A donor in a parabolic dot

The confinement has ω_x = 4, ω_y = 4 and ω_z = 1. In effective atomic units and without spin, H = ½p² + 8x² + 8y² + ½z² − 1/r. Enclose E, the lowest level with L_z = m = 0 and odd parity under z → −z, in the 3D continuum.

Bounds, including intermediate ones, are rounded outwards (lower ones down, upper ones up). Gaps and percentages come from the printed numbers.

Expanded, H = H₀ − 1/r with H₀ = ½p² + 8ρ² + ½z², where ρ² = x² + y². Its transverse frequency is 4. Its spectrum in the sector starts at E₀ = 4 + 1.5·1 = 5.5.

Dropping the harmonic terms leaves the Coulomb level n = 2, so E ≥ −1/8. Giving 0.1p² to the attraction puts its level n = 2 at −0.125/0.2. Then H₀ − 0.1p² starts at 5.5·√0.8 ≥ 4.9193. Together, E ≥ 4.2943. From above, the trial function r e^(−λr) with nℓ = 2p has ⟨H⟩ = 0.5λ² − 0.5λ + 26.25/λ², and λ = 2.8 gives E ≤ 5.8683.

To prove E ≥ ε, show that H − ε has no negative eigenvalue. For a share t of the kinetic energy, write H − ε = [t(p² + λ²)/2 − 1/r] + W. The bracket is diagonal in the Sturmians, which are Coulomb functions with the common exponent λ and ⟨1/r⟩ = 1. Its entries are tλn − 1, with n = radial nodes + ℓ + 1, so only the first few are negative. If W ≥ 0, then W ≥ WP(PWP)⁻¹PW for any projector P (Aronszajn), and with P on a few Sturmians that leaves a finite matrix. For one function φ, with w = ⟨s, Wφ⟩ on each Sturmian s, the determinant changes sign, so that one negative eigenvalue is lifted, if ⟨φ, Wφ⟩ + Σw²/(tλn − 1) < 0. Sturmians left out of a table have w = 0.

Take t = 0.12, λ = 3.5 and ε = 4.419. Then H₀ − 0.06p² starts at 5.5·√0.88 ≥ 5.1594. That is at least ε + tλ²/2 = 5.154, so W ≥ 0. For the single Sturmian φ with nℓ = 2p,
  Wφ = [6.16/r − 10.544 + 8ρ² + ½z²]φ.
The table has each operator's element between s and φ at λ = 1. By scaling, w is their sum with the weights −10.544/3.5 ≈ −3.01257, 8/3.5³ ≈ 0.186589 and 0.5/3.5³ ≈ 0.0116618, plus 6.16 for s = φ.
s (nℓ) | overlap | ρ² | z² | w | tλn − 1 | w²/(tλn − 1)
2p | 2 | 6 | 9 | 1.3594 | −0.16 | −11.550
3p | −1 | −9 | −27/2 | 1.1758 | 0.26 | 5.3173
4p | 0 | 9√10/5 | 27√10/10 | 1.1617 | 0.68 | 1.9846
4f | 0 | −12√10/5 | 12√10/5 | −1.3276 | 0.68 | 2.5919
5p | 0 | −3√5/5 | −9√5/10 | −0.27380 | 1.1 | 0.068151
5f | 0 | 6√5/5 | −6√5/5 | 0.46938 | 1.1 | 0.20029
The last column and ⟨φ, Wφ⟩ = 1.3594 add up to −0.028 < 0. That lifts the bracket's only negative entry, so E ≥ 4.419.

Now P takes all Sturmians with n ≤ N. The upper bound is Rayleigh–Ritz's in the same shells, with its own λ, and both are checked in interval arithmetic.
N | functions | λ | t | lower | upper | gap/binding | seconds, given λ
2 | 1 | 3.5 | 0.12 | 4.42 | 5.9 | 1.5 | 0.02
3 | 2 | 4.5 | 0.082 | 4.43 | 5.47 | 1.0 | 0.02
4 | 4 | 3.5 | 0.114 | 4.478 | 4.79 | 0.31 | 0.03
6 | 9 | 4 | 0.0923 | 4.5016 | 4.560 | 0.059 | 0.03
8 | 16 | 5 | 0.06498 | 4.5058 | 4.519 | 0.013 | 0.03
11 | 30 | 6 | 0.04775 | 4.50758 | 4.5089 | 0.0013 | 0.04
15 | 56 | 6 | 0.04774 | 4.507745 | 4.507782 | 3.7e-5 | 0.06
21 | 110 | 10 | 0.0188 | 4.507744 | 4.5077613 | 1.7e-5 | 0.1
29 | 210 | 8 | 0.028 | 4.50776120664 | 4.50776120715 | 5.1e-10 | 0.1
λ and t are only roughly tuned in each row, so a row can do worse than an earlier bound. The binding energy obeys 0.99223879285 ≤ E₀ − E ≤ 0.99223879336, and relative gaps use its lower end. The earlier lower bounds fall short of the best upper one by 467% (free atom), 22% (shared kinetic energy) and 8.9% (one-function projection).

Keeping only the lowest angular momenta, at N = 21 and the same λ, with t searched afresh:
max ℓ | its weight in ψ at N = 29 (uncertified) | lower | upper
1 | 0.82535 | 4.17 | 5.36
3 | 0.15090 | 4.481 | 4.69
5 | 0.02077 | 4.5037 | 4.542
7 | 0.00262 | 4.50699 | 4.5136
9 | 3.2e-4 | 4.50752 | 4.50866

The best Ritz function's moments (uncertified), with the first trial's in brackets, are ⟨1/r⟩ ≈ 1.05 (1.40), ⟨ρ²⟩ ≈ 0.242 (0.383) and ⟨z²⟩ ≈ 1.17 (0.574).

Varying a factor on the confining frequencies:
factor | E₀ | binding at least | at most
0.3 | 1.65 | 0.57265 | 0.57266
0.7 | 3.85 | 0.84045 | 0.84046
1 | 5.5 | 0.99223 | 0.99224
1.4 | 7.7 | 1.16266 | 1.16267

The sector's lowest level of H + gρ² is concave in g, and its slope is the mean ⟨ρ²⟩. So the chords between lower bounds at ±g and E ≤ 4.50776120715 enclose that mean.
g | lower at g | lower at −g | mean ≥ | ≤
2 | 4.96519372512 | 3.99128784060 | 0.228 | 0.259
0.2 | 4.55580942302 | 4.45913353766 | 0.2402 | 0.2432
0.02 | 4.51259175625 | 4.50292486357 | 0.24152 | 0.24182